Boundary terms in a cluster bound for the Kondo–Hubbard model on the two-leg ladder at n = 1

Spin-½ electrons move on an infinite one-dimensional lattice with sites A and B in each cell. Each site i also has a localized spin ½, labelled i′. Each cell's bonds, with the far end's cell offset in brackets, are of two types:
  α (legs): A–A(1), B–B(1), with t = 1
  β (rungs): A–B, with t = 1.5
Each site has three bonds.

  H = −Σ_bonds t T_ij + Σ_sites [(U/2) q_i² + J_K S_i·S_i′],

with T_ij = Σ_σ (c†_iσ c_jσ + h.c.), q_i = n_i − 1 and S_i the spin at i. Here U = 4 and J_K = 3. There is n = 1 electron per site, and e is the ground-state energy per site.

Take the cluster A0 A1 B1 A2, with sites numbered 1 to 4 in that order. Sites are named by position, so B1 is site B of cell 1. Which equalities between the means of equivalent operators raise its lower bound on e most, starting from equal weights?

Bounds are rounded outwards (lower ones down, upper ones up). Gaps and percentages come from the printed numbers.

Averaging a ground state over the lattice's symmetries keeps its energy and gives equivalent terms equal means. All sites are equivalent. So if a cluster operator h has the same total coefficient, for each type of term, as one cell of H, then 2e = ⟨h⟩, which is at least the lowest level λ of h over all sectors of particle number and Sᶻ. Particle–hole symmetry makes a chemical potential unnecessary. A cluster's means refer to the lowest state of h, or to a mixture if there are several. The cluster has the bonds α 12 24, β 23. Equal weights give
  h = −(T_12 + T_24) − 1.5 T_23 + 1.5(S_1·S_1′ + S_2·S_2′ + S_3·S_3′ + S_4·S_4′) + (q_1² + q_2² + q_3² + q_4²),
and e ≥ −2.8611. The largest sector has 346 states. Some of the means that should agree are (uncertified)
  S_1·S_1′ −0.691, S_2·S_2′ −0.461, S_3·S_3′ −0.554;
  q_1² 0.061, q_2² 0.239, q_3² 0.163.

Upper bounds come from trial states. Uncorrelated sites, filled at random so as to minimize just the on-site terms, have energy −2.25. A Fermi sea among frozen local spins (hardly any net spin) gives e ≤ −1.4081. Matrix-product states of bond dimension 16, 40 and 100 give e ≤ −2.5099, −2.5159 and −2.5162. A gap is the distance from a lower bound to −2.5162, relative to the energy −2.25 + 2.5162 = 0.2662 gained over the uncorrelated sites.

If operators F and G are equivalent in the lattice, a multiple of F − G may be added to h, and the best one forces ⟨F⟩ = ⟨G⟩. Below, operators are averaged over the permutations generated by (1 4). We write X_ij = Σ_σ (c†_iσ c_jσ + h.c.)(n_i,−σ − ½) and S_ij = ½ c†_i σ c_j + h.c. (σ being the Pauli matrices). For the five types of operator whose means disagree most, among simple ones on up to three orbitals, imposing just the most violated relation gives
  S_2·S_2′ − S_1·S_1′, with mean 0.230: e ≥ −2.6563;
  q_2² − q_1², with mean 0.178: e ≥ −2.6425;
  q_1² S_2·S_2′ − q_2² S_1·S_1′, with mean 0.145: e ≥ −2.6065;
  q_1² S_3·S_3′ − q_3² S_1·S_1′, with mean 0.079: e ≥ −2.8255;
  S_1′·S_13 − S_3′·S_13, with mean 0.075: e ≥ −2.8584.
Each step below makes such trials and keeps the best, reoptimizing all coefficients. An arrow is a translation, and ~ another symmetry.
step | F | G | their sites | ⟨F⟩, ⟨G⟩ before | both after | lower bound | its rise as a share of the starting gap
1 | q_1² S_2·S_2′ | q_2² S_1·S_1′ | A0 A1 ~ A1 A0 | 0.003, −0.142 | −0.050 | −2.6065 | 74%
2 | q_3² S_2·S_2′ | q_2² S_3·S_3′ | B1 A1 ~ A1 B1 | 0.002, −0.048 | −0.020 | −2.5645 | 12%
3 | S_2·S_2′ | S_1·S_1′ | A1 → A0 | −0.633, −0.676 | −0.673 | −2.5357 | 8.4%
4 | q_3² S_1·S_1′ | q_1² S_3·S_3′ | B1 A0 ~ A0 B1 | −0.031, −0.039 | −0.039 | −2.5350 | 0.2%
5 | q_1² S_1′·S_2′ | q_2² S_1′·S_2′ | A0 A1 ~ A1 A0 | −0.008, −0.013 | −0.010 | −2.5336 | 0.4%
6 | S_2·S_2′ | S_3·S_3′ | A1 ~ B1 | −0.676, −0.681 | −0.678 | −2.5326 | 0.3%
7 | X_13 | X_31 | A0 B1 ~ B1 A0 | 0.124, −0.052 | 0.036 | −2.5310 | 0.5%
8 | q_2² S_2′·S_3 | q_3² S_2·S_3′ | A1 B1 ~ B1 A1 | 0.002, −0.003 | −0.001 | −2.5298 | 0.3%
9 | S_3′·S_13 | S_1′·S_13 | B1 A0 ~ A0 B1 | 0.046, 0.024 | 0.026 | −2.5296 | 0.1%

At step 3 the largest mismatch, 0.334 between S_1′·S_13 and S_3′·S_13, would have gained 0.0045, against 0.0288 for the one kept. Steps 1, 2, 4, 5, 7, 8 and 9 bring in operators that h did not contain. Rounded to three decimals, the final certificate adds to h
  3.094(q_1² S_2·S_2′ − q_2² S_1·S_1′) + 1.475(q_3² S_2·S_2′ − q_2² S_3·S_3′) + 2.708(S_2·S_2′ − S_1·S_1′) + 0.241(q_3² S_1·S_1′ − q_1² S_3·S_3′) + 0.894(q_1² S_1′·S_2′ − q_2² S_1′·S_2′) + 0.883(S_2·S_2′ − S_3·S_3′) + 0.072(X_13 − X_31) + 0.946(q_2² S_2′·S_3 − q_3² S_2·S_3′) + 0.023(S_3′·S_13 − S_1′·S_13).
With 0, 1, 2, … electrons the lowest levels are about 4.00, −4.86, −5.015, −5.047, −5.059, −5.047, −5.015, −4.86, 4.00. The proved minimum gives e ≥ −5.0592/2 = −2.5296.

Optimizing the weights of H's terms imposes 4 relations and gives −2.5381. Whole families (on any orbitals, primed or not) add to that:
family | more relations | lower bound | share of that gap closed
+ q_k² S_i·S_j | 9 | −2.5312 | 32%
+ S_i·S_j | 3 | −2.5354 | 12%
+ X_ij | 1 | −2.5376 | 2.3%
+ S_k·S_ij | 1 | −2.5377 | 1.8%
+ the families on up to two orbitals together | 4 | −2.5334 | 21%
+ the families on up to three orbitals together | 14 | −2.5281 | 46%
The single families' largest mismatches at the optimized weights are q_2² S_1·S_2′ 0.005 against q_1² S_1′·S_2 −0.006; S_1·S_2′ 0.043 against S_1′·S_2 0.033; X_13 0.067 against X_31 −0.027; S_1′·S_13 0.134 against S_3′·S_13 −0.037.
The last row took 1 s from a warm start, and the nine chosen relations reach 99.5% of its gain over their starting point.

The gap 0.0119 of the best bound splits among the terms of H by the difference of their uncertified means:
term | coefficient per site | mean in the bound | in the best trial state | part of the gap
S_i·S_i′ | 3 | −0.68262 | −0.69395 | −0.0340
q_i² | 2 | 0.07061 | 0.06235 | −0.0165
T_ij on α bonds | −1 | 0.28651 | 0.25042 | 0.0361
T_ij on β bonds | −0.75 | 0.44657 | 0.41153 | 0.0263

Result: −2.5281 ≤ e ≤ −2.5162, a gap of 4.5%. The lower bound comes from adding the families on up to three orbitals together, by a separate certificate that is not shown.